Bounds on the spin states of a ligand-bridged chain of ions of spin 1, 1/2 and 1

The cluster has seven orbitals and nine electrons, with model parameters in eV:
- ions A and C: orbitals d₁ and d₂ at ε = −4.4; U = 4, J = 0.8
- ligands L and M: orbital p at ε = 0; no interaction
- ion B: orbital d₁ at ε = −2; U = 4
Each atom has Σ εᵢnᵢ + U Σ nᵢ↑nᵢ↓, plus Kanamori's (U − 5J/2)nᵢnⱼ − 2J Sᵢ·Sⱼ + J(c†ᵢ↑c†ᵢ↓cⱼ↓cⱼ↑ + h.c.) for each pair of its orbitals. The hopping −t Σσ (c†ᵢσ cⱼσ + h.c.) has t = 0.6 for A(d₁)–L(p), B(d₁)–L(p), B(d₁)–M(p) and C(d₁)–M(p).

E(S) is this finite model's lowest energy with total spin S, measured from −16.4 eV, the rounded minimum without hopping. Which spin is lowest, and how much of the Hilbert space does a proof need?

Bounds are rounded outwards (lower ones down, upper ones up, after a tiny safety margin that can shift even round values). Differences and percentages come from the printed numbers.

Write n(s) for an atom with n electrons and spin s. The atomic multiplets used below are
- A and C: 1(1/2) at −4.4; 2(1) at −7.2; 2(0) at −5.6; 3(1/2) at −5.2
- L and M: 0 for any filling
- B: 0(0) at 0; 1(1/2) at −2; 2(0) at 0

Sort the states of spin S into classes by the multiplet on each atom, merging classes that differ by a symmetry of the bond pattern. If a state's parts have lengths xₖ, then ⟨H⟩ ≥ Σ fₖxₖ² − 2Σ τₖₗxₖxₗ, where fₖ is class k's atomic energy and τₖₗ, for l < k, is the norm of the hopping between two classes. So this comparison matrix's lowest eigenvalue bounds E(S) from below. H also conserves the parity of the electron count in each of {A(d₁), L(p), B(d₁), M(p), C(d₁)}, A(d₂) and C(d₂), so each parity sector can have its own matrix, and E(S) is at least the least of their bounds. Numerically a lowest state lies in (odd, odd, odd) for S = 1/2, 3/2 and 5/2. There the matrix has 28 classes for S = 1/2, 22 classes for S = 3/2 and six classes for S = 5/2, of which the table lists the main ones.

class | A L B M C | f | τ to earlier rows, S = 1/2 | τ to earlier rows, S = 3/2 | τ to earlier rows, S = 5/2 | x² at the bound, S = 3/2 | true weight
1 | 2(1) 2(0) 1(1/2) 2(0) 2(1) | 0 | – | – | – | 0.665 | 0.722
2 | 2(1) 2(0) 1(1/2) 2(0) 2(0) | 1.6 | – | – | no such state | 0.016 | 0.0003
3 | 2(1) 2(0) 2(0) 1(1/2) 2(1) | 2 | 0.849 to 1 | 0.849 to 1 | 0.849 to 1 | 0.105 | 0.109
4 | 3(1/2) 1(1/2) 1(1/2) 2(0) 2(1) | 2 | 0.849 to 1, 0.600 to 2 | 0.849 to 1, 0.600 to 2 | 0.849 to 1 | 0.158 | 0.130
5 | 3(1/2) 2(0) 1(1/2) 1(1/2) 2(1) | 2 | – | – | – | 0.004 | 0.002
6 | 2(1) 1(1/2) 2(0) 2(0) 2(0) | 3.6 | 0.600 to 2 | 0.600 to 2 | no such state | 0.001 | 0.00001
7 | 2(1) 2(0) 2(0) 1(1/2) 2(0) | 3.6 | 0.600 to 2 | 0.600 to 2 | no such state | 0.001 | 0.0003
8 | 3(1/2) 1(1/2) 1(1/2) 2(0) 2(0) | 3.6 | 0.600 to 2 | 0.600 to 2 | no such state | 0.001 | 0.00002
9 | 3(1/2) 0(0) 2(0) 2(0) 2(1) | 4 | 0.735 to 3, 0.849 to 4, 0.424 to 7 | 0.735 to 3, 0.849 to 4, 0.424 to 7 | no such state | 0.017 | 0.012
10 | 3(1/2) 1(1/2) 1(1/2) 1(1/2) 3(1/2) | 4 | 0.849 to 4, 0.849 to 8 | 0.849 to 4, 0.600 to 8 | 0.849 to 4 | 0.008 | 0.006
11 | 3(1/2) 1(1/2) 2(0) 1(1/2) 2(1) | 4 | 0.600 to 3, 0.600 to 4, 0.600 to 5, 0.600 to 6 | 0.600 to 3, 0.600 to 4, 0.600 to 5, 0.600 to 6 | 0.600 to 3, 0.600 to 4, 0.600 to 5 | 0.012 | 0.010
12 | 3(1/2) 2(0) 0(0) 2(0) 2(1) | 4 | 0.849 to 4, 0.849 to 5 | 0.849 to 4, 0.849 to 5 | no such state | 0.007 | 0.004
13 | 2(1) 2(0) 2(0) 2(0) 1(1/2) | 4.8 | 0.735 to 3, 0.424 to 7 | 0.735 to 3, 0.424 to 7 | no such state | 0.002 | 0.002
14 | 3(1/2) 1(1/2) 2(0) 0(0) 3(1/2) | 6 | 0.600 to 9, 1.04 to 10, 0.735 to 11 | 0.600 to 9, 1.04 to 10, 0.735 to 11 | no such state | 0.002 | 0.001
the rest | … | … | … | … | … | 0.001 | 0.0009

With their entries unrounded, the whole matrices' lowest eigenvalues are at least −0.754, −0.750 and −0.609. Next, keep all states below a cut in f. Alone they give an upper bound. Keeping their coupling to the rest, whose own block is replaced by floors from its comparison matrix, gives a lower bound. For S = 3/2 the cuts keep 2, 34, 150 and 220 of 224 states. The last row is a verified diagonalization, and the others took 1.1 s in all.

method | E(1/2) | E(3/2) | E(5/2)
classes by charge alone | ≥ −1.056 | ≥ −0.914 | ≥ −0.609
classes by multiplet | ≥ −0.806 | ≥ −0.796 | ≥ −0.609
classes by multiplet and parity | ≥ −0.754 | ≥ −0.750 | ≥ −0.609
cut at 1 eV | [−0.754, 0.001] | [−0.750, 0.001] | [−0.609, 0.001]
cut at 3 eV | [−0.754, −0.562] | [−0.750, −0.562] | [−0.609, −0.562]
cut at 6 eV | [−0.672, −0.664] | [−0.687, −0.677] | [−0.609, −0.608]
cut at 10 eV | [−0.672, −0.671] | [−0.687, −0.686] | [−0.609, −0.608]
all states | [−0.6716, −0.6715] | [−0.6869, −0.6868] | [−0.6085, −0.6084]

For S = 3/2 the multiplet bound in the sector shown misses the last row's upper end by 0.0632 eV, or 9.2% of |E(3/2)|, which measures the gain from hopping. Making the true state's couplings between classes all negative changes nothing, so the slack comes from its parts not attaining the norms and floors. The ground state is a quartet, and the doublet is 15.2 to 15.4 meV higher. Given its upper bound, the rows down to the cut at 6 eV already exclude the other spins shown. Comparing the bounds by multiplet and parity with each other would wrongly favour S = 1/2.

With every hopping scaled, the bound by multiplet and parity and a numerical eigenvector give these brackets.

factor | E(1/2) | E(3/2) | E(5/2) | width/|E(3/2)|
0.25 | [−0.04517, −0.04474] | [−0.04517, −0.04483] | [−0.04439, −0.04438] | 0.76%
0.5 | [−0.1827, −0.1761] | [−0.1826, −0.1774] | [−0.17098, −0.17097] | 2.9%
1.5 | [−1.708, −1.428] | [−1.675, −1.479] | [−1.19739, −1.19738] | 13%
2 | [−2.925, −2.390] | [−2.827, −2.483] | [−1.86857, −1.86856] | 14%